Density-matrix bounds for HNNHNH as the orbital space grows

The model geometry is planar C2v, with these bond lengths in Å: N1–N2, N2–N3 1.27; N1–H1, N3–H3 1.02; N2–H2 1.02. Angles: N3–N2–N1 136°, H1–N1–N2 107°. Dihedral: N3–N2–N1–H1 0°. H(M) is the Coulomb Hamiltonian of 8 electrons in the 4 highest filled orbitals of restricted Hartree–Fock/def2-SVP and the first M − 4 of their MP2 natural virtual orbitals, with 8 inner orbitals (5 a₁, 3 b₂) kept full. This finite model is defined by its integrals in double precision, and its lower bounds say nothing about the continuum.

Orbitals (C2v labels; main atomic weights; outer means beyond the valence shells):
1 (b₁): π(N–N); N2 2p 59%, N1/N3 2p 41%
2 (a₁): σ(N1–H1, N3–H3); N1/N3 2p 59%, N1/N3 2s 19%
3 (b₂): nonbonding; N1/N3 2p 82%, N1/N3 2s 13%
4 (a₂): nonbonding π; N1/N3 2p 98%
5 (b₁): π*(N–N); N1/N3 2p 58%, N2 2p 40%
6 (a₁): partly outer N1/N3 p
7 (b₂), 8 (a₂): outer N1/N3 p
9 (a₁): σ*(N–N, N–H); N1/N3 2p 41%, H1/H3 1s 21%, non-valence 21%
10 (b₁): outer
11 (b₂): partly outer N p
12 (b₂): partly outer

E(M) is its lowest singlet eigenvalue, in millihartree (mEh) from the Hartree–Fock determinant Φ, at −164.8411 hartree. How tight are the lower bounds at M = 5, 6, 7, 8, 9, 11 and 12, and does a bound for one space hold in the next?

Energy bounds are rounded outwards (lower ones down, upper ones up), and the tabulated MP2, CCSD and CCSD(T) energies towards E. The gaps and percentages that follow come from the printed numbers, and are rounded up where marked ≤.

⟨H⟩ is linear in the one- and two-electron density matrices (the moments), so its minimum under conditions that every state obeys is a lower bound, here certified in interval arithmetic. The minimizing moments are called the optimum. With annihilators a, occupations n = a†a and their total N, ⟨B†B⟩ ≥ 0 for any linear combination B of monomials aa (D), a†a† (Q) or a†a (G). For aaa (T1) or a†aa (T2), the three-electron terms cancel in ⟨B†B + BB†⟩ ≥ 0. The moments are spin-invariant, and obey the sum rules ⟨X(N − 8)⟩ = ⟨XS_z⟩ = 0 for X = 1 or a†a.

The MP2 occupations of orbitals 5 to 12 are 0.067, 0.015, 0.010, 0.0064, 0.0059, 0.0044, 0.0042, 0.0032. Full CI gives the trial states Ψ, which are numerically exact.
M | determinants | totally symmetric singlet functions | distinct moments | E ≤
5 | C(5,4)² = 25 | 6 | 64 | −44.4396
6 | C(6,4)² = 225 | 33 | 117 | −62.2770
7 | C(7,4)² = 1,225 | 136 | 197 | −77.3342
8 | C(8,4)² = 4,900 | 468 | 316 | −91.585
9 | C(9,4)² = 15,876 | 1,368 | 486 | −99.999
11 | C(11,4)² = 108,900 | 8,280 | 1,027 | −118.472
12 | C(12,4)² = 245,025 | 17,865 | 1,431 | −122.60

Lower bounds, each with its gap over the correlation energy −E(M) and its seconds (– was not run):
M | DQ | DQG | DQG+T1 | DQG+T1+T2
5 | −44.4397 (≤ 0.00023%, 0.02) | −44.4397 (≤ 0.00023%, 0.04) | −44.4397 (≤ 0.00023%, 0.05) | −44.4397 (≤ 0.00023%, 0.07)
6 | −147.5 (137%, 0.02) | −64.028 (2.8%, 0.05) | −63.802 (2.4%, 0.08) | −62.3123 (0.057%, 0.3)
7 | −266.9 (245%, 0.04) | −81.84 (5.8%, 0.08) | −79.53 (2.8%, 0.2) | −77.4554 (0.16%, 0.8)
8 | −338 (269%, 0.06) | −99.49 (8.6%, 0.1) | −94.81 (3.5%, 0.3) | −91.827 (0.26%, 1.8)
9 | −465 (365%, 0.1) | −112.06 (12%, 0.2) | −105.62 (5.6%, 0.6) | −100.349 (0.35%, 4.9)
11 | −949 (701%, 0.7) | −134.96 (14%, 1.2) | −128.37 (8.4%, 3.1) | −119.007 (0.45%, 26)
12 | −976 (696%, 1.2) | −140.94 (15%, 1.6) | −135.11 (10%, 5.6) | –
At M = 5 there are only two holes, for which Q is exact.

At M = 6 (moments are uncertified), the DQG optimum violates T1, for example on orbitals 2 [σ(N1–H1, N3–H3)], 3 [nonbonding], 4 [nonbonding π], 5 [π*(N–N)] and 6 [partly outer N1/N3 p]. Take B₁ = a₃↑a₂↓a₂↑, B₂ = a₆↑a₅↑a₄↓ and B₃ = a₆↓a₆↑a₃↑, with {B₁†, B₂} = 0 (braces are anticommutators).
rounded mean of | Ψ | DQG
{B₁†, B₁} = n₂↑n₂↓n₃↑ + (1−n₂↑)(1−n₂↓)(1−n₃↑) = 1 − n₂↑ − n₂↓ − n₃↑ + n₂↑n₂↓ + n₂↑n₃↑ + n₂↓n₃↑ | 0.9923 | 0.9923
{B₂†, B₂} = n₄↓n₅↑n₆↑ + (1−n₄↓)(1−n₅↑)(1−n₆↑) | 0.0042 | 0.0044
{B₃†, B₃} = n₃↑n₆↑n₆↓ + (1−n₃↑)(1−n₆↑)(1−n₆↓) | 0.0007 | 0.0007
{B₁†, B₃} = [n₃↑ + (1−n₃↑)]a†₂↑a†₂↓a₆↓a₆↑ = a†₂↑a†₂↓a₆↓a₆↑ | −0.0178 | −0.0291
{B₂†, B₃} = −[n₆↑ + (1−n₆↑)]a†₄↓a†₅↑a₆↓a₃↑ = −a†₄↓a†₅↑a₆↓a₃↑ | −0.0009 | −0.0017
For B = B₁ + 7B₂ + 22B₃, the last column gives ⟨B†B + BB†⟩ = 0.9923 + 49×0.0044 + 484×0.0007 − 44×0.0291 − 308×0.0017 = −0.2573, against 0.4765 in Ψ. Alone, this 3×3 block gives E ≥ −63.956, closing 4.1% of the gap.

At M = 6, the DQG optimum violates T2, for example on orbitals 3 [nonbonding], 4 [nonbonding π], 5 [π*(N–N)] and 6 [partly outer N1/N3 p]. Take B₁ = a†₃↓a₄↑a₃↑ and B₂ = a†₅↓a₆↑a₃↑.
rounded mean of | Ψ | DQG
{B₁†, B₁} = n₃↑(1−n₃↓)n₄↑ + (1−n₃↑)n₃↓(1−n₄↑) = n₃↓ − n₃↑n₃↓ + n₃↑n₄↑ − n₃↓n₄↑ | 0.0042 | 0.0040
{B₂†, B₂} = n₃↑(1−n₅↓)n₆↑ + (1−n₃↑)n₅↓(1−n₆↑) | 0.0009 | 0.0001
{B₁†, B₂} = [n₃↑ + (1−n₃↑)]a†₄↑a†₅↓a₆↑a₃↓ = a†₄↑a†₅↓a₆↑a₃↓ | 0.0009 | 0.0017
In the last column the cross term's size exceeds the Cauchy–Schwarz limit √(0.0040×0.0001) = 0.0006. For B = B₁ − 2B₂, ⟨B†B + BB†⟩ = 0.0040 + 4×0.0001 − 4×0.0017 = −0.0024, against 0.0042 in Ψ. Alone, this 2×2 block gives E ≥ −63.994, closing 1.9% of the gap.

At M = 7, the DQG optimum violates T1, for example on orbitals 2 [σ(N1–H1, N3–H3)], 3 [nonbonding] and 7 [outer N1/N3 p]. Take B₁ = a₇↑a₃↓a₃↑ and B₂ = a₇↑a₂↓a₂↑.
rounded mean of | Ψ | DQG
{B₁†, B₁} = n₃↑n₃↓n₇↑ + (1−n₃↑)(1−n₃↓)(1−n₇↑) = 1 − n₃↑ − n₃↓ − n₇↑ + n₃↑n₃↓ + n₃↑n₇↑ + n₃↓n₇↑ | 0.0042 | 0.0039
{B₂†, B₂} = n₂↑n₂↓n₇↑ + (1−n₂↑)(1−n₂↓)(1−n₇↑) | 0.0016 | 0.0000
{B₁†, B₂} = [n₇↑ + (1−n₇↑)]a†₃↑a†₃↓a₂↓a₂↑ = a†₃↑a†₃↓a₂↓a₂↑ | 0.0018 | 0.0029
In the last column B₂ has a mean square of about zero, which by Cauchy–Schwarz leaves no room for such a cross term. For B = B₁ − B₂, ⟨B†B + BB†⟩ = 0.0039 + 0.0000 − 2×0.0029 = −0.0019, against 0.0022 in Ψ. Alone, this 2×2 block gives E ≥ −81.78, closing 1.3% of the gap.

At M = 7, the DQG optimum violates T2, for example on orbitals 2 [σ(N1–H1, N3–H3)], 3 [nonbonding], 6 [partly outer N1/N3 p] and 7 [outer N1/N3 p]. Take B₁ = a†₃↓a₂↓a₂↑ and B₂ = a†₆↓a₇↓a₂↑.
rounded mean of | Ψ | DQG
{B₁†, B₁} = n₂↑n₂↓(1−n₃↓) + (1−n₂↑)(1−n₂↓)n₃↓ = n₃↓ + n₂↑n₂↓ − n₂↑n₃↓ − n₂↓n₃↓ | 0.0083 | 0.0096
{B₂†, B₂} = n₂↑(1−n₆↓)n₇↓ + (1−n₂↑)n₆↓(1−n₇↓) | 0.0045 | 0.0006
{B₁†, B₂} = [n₂↑ + (1−n₂↑)]a†₂↓a†₆↓a₇↓a₃↓ = a†₂↓a†₆↓a₇↓a₃↓ | −0.0044 | −0.0045
In the last column the cross term's size exceeds the Cauchy–Schwarz limit √(0.0096×0.0006) = 0.0024. For B = B₁ + 2B₂, ⟨B†B + BB†⟩ = 0.0096 + 4×0.0006 − 4×0.0045 = −0.0060, against 0.0087 in Ψ. Alone, this 2×2 block gives E ≥ −81.81, closing 0.7% of the gap.

The best bounds enclose the fall in E at each step. The last two columns name the first trial state that lies below the smaller space's lower bound.
step | at least | at most | undercuts DQG | undercuts DQ
5 → 6 | −44.4397 − (−62.2770) = 17.8373 | −44.4396 − (−62.3123) = 17.8727 | M = 6 | M = 6
6 → 7 | −62.3123 − (−77.3342) = 15.0219 | −62.2770 − (−77.4554) = 15.1784 | M = 7 | none here
7 → 8 | −77.4554 − (−91.585) = 14.1296 | −77.3342 − (−91.827) = 14.4928 | M = 8 | none here
8 → 9 | −91.827 − (−99.999) = 8.172 | −91.585 − (−100.349) = 8.764 | M = 9 | none here
9 → 11 | −100.349 − (−118.472) = 18.123 | −99.999 − (−119.007) = 19.008 | M = 11 | none here
11 → 12 | −119.007 − (−122.60) = 3.593 | −118.472 − (−135.11) = 16.638 | none here | none here
So a bound does not carry over: the best one for M = 5, 6, 7, 8, 9 or 11 is provably false in the next space.

Floating-point approximations, and the side of E(M) on which the bounds put them:
M | MP2 | CCSD | CCSD(T)
5 | −28.3 above | −44.4397 undecided | −44.4397 undecided
6 | −48.6 above | −60.44 above | −61.86 above
7 | −63.6 above | −75.3 above | −76.83 above
8 | −75.1 above | −89.5 above | −91.04 above
9 | −81.7 above | −97.4 above | −99.41 above
11 | −96.5 above | −115.1 above | −117.69 above
12 | −100.2 above | −119.1 above | −121.81 above
With all 45 virtual orbitals, MP2 gives −159.2.